The mixture A₄B in a three-dimensional trap, with Gaussian forces

Four bosons A of mass 3 and one particle B of mass 2 move in ℝ³, each with p²/2m + ½mx² (ħ = ω = 1). A pair at distance r has V = −exp(−r²/4) for AA and V = 0.5 exp(−r²/4) for AB. E is the ground-state energy.

Bounds, including those on the pairs' levels, are rounded outwards (lower ones down, upper ones up). The gap and percentages come from the printed numbers.

The total mass is 12 + 2 = 14. Post's identity makes H − 3/2 a sum of pair terms ½wp² + ½kr² + V, with k = mm′/14 and w = (m + m′)²/(14mm′). Bazley's projection certifies their levels.
pair | number | k | w | √(wk) | first order | level ≥
AA | 6 | 9/14 | 2/7 | 0.4286 | 0.6429 − 0.7936 | −0.1701
AB | 4 | 3/7 | 25/84 | 0.3571 | 0.5357 + 0.3764 | 0.9019
So E ≥ 1.5 − 6 × 0.1701 + 4 × 0.9019 = 4.0870.

The internal kinetic energy of A₄ can be reshared, since any normalized mix of pᵢ − P/N, pⱼ − P′/N′ and two species' relative momentum is conjugate to r, with P and P′ their total momenta. A share s from N bosons of total mass M gives like pairs w = 4s/M, and n unlike pairs √w = Σ√(s(N − 1)²/Mn) + √((M + M′)²/14MM′n). A gives 0.935 (was 6/7) to AA and 0.065 (was 1/7) to AB (0.19 s to optimize).
pair | w, rounded down | √(wk) | first order | level ≥
AA | 0.935 × 1/3 ≥ 0.31166 | 0.4476 | 0.6714 − 0.7861 | −0.1344
AB | [√(0.065 × 3/16) + √(7/48)]² ≥ 0.24233 | 0.32227 | 0.4834 + 0.3861 | 0.8594
Now E ≥ 1.5 − 6 × 0.1344 + 4 × 0.8594 = 4.1312.

From above take exp(−½Σar²), with a = 0.81 for AA and 0.35 for AB. A pair has ⟨r²⟩ = (3/2)R and ⟨exp(−r²/4)⟩ = (1 + R/4)^(−3/2), where R is its resistance in a network of conductances a. Modes within A have stiffness 4 × 0.81 + 1 × 0.35 = 3.59. Energies are rounded up.
pair | R | (3/4)a(1/m + 1/m′) | (3/4)kR | ⟨V⟩ | all such pairs
AA | 2/3.59 ≈ 0.5571 | 0.40500 | 0.26861 | −0.82235 | −0.89244
AB | (3/4)/3.59 + 1/1.400 ≈ 0.9232 | 0.21875 | 0.29675 | 0.36618 | 3.52672
With the centre of mass, E ≤ 4.1343.

So 4.1312 ≤ E ≤ 4.1343. The gap 0.0031 is 0.048% of the trial state's Σ|⟨V⟩| = 6.40, and resharing closed 93% of Post's. Gaussians of the unrounded widths overshoot the reshared levels by totals of 0.0014 for AA and 0.0016 for AB, leaving 0.0001 for the trial state's extra kinetic energy and rounding. Attraction wins, as E is below the free 7.5. Without the trap this state has internal energy −0.164 or less, so some of the atoms bind by themselves.

Changing only AB gives:
V for AB | A's share to AB | Post | reshared | upper
−0.5 exp(−r²/4) | 0.13 | 1.083 | 1.085 | 1.088
0.25 exp(−r²/4) | 0.08 | 3.365 | 3.392 | 3.395
exp(−r²/4) | 0.039 | 5.449 | 5.539 | 5.552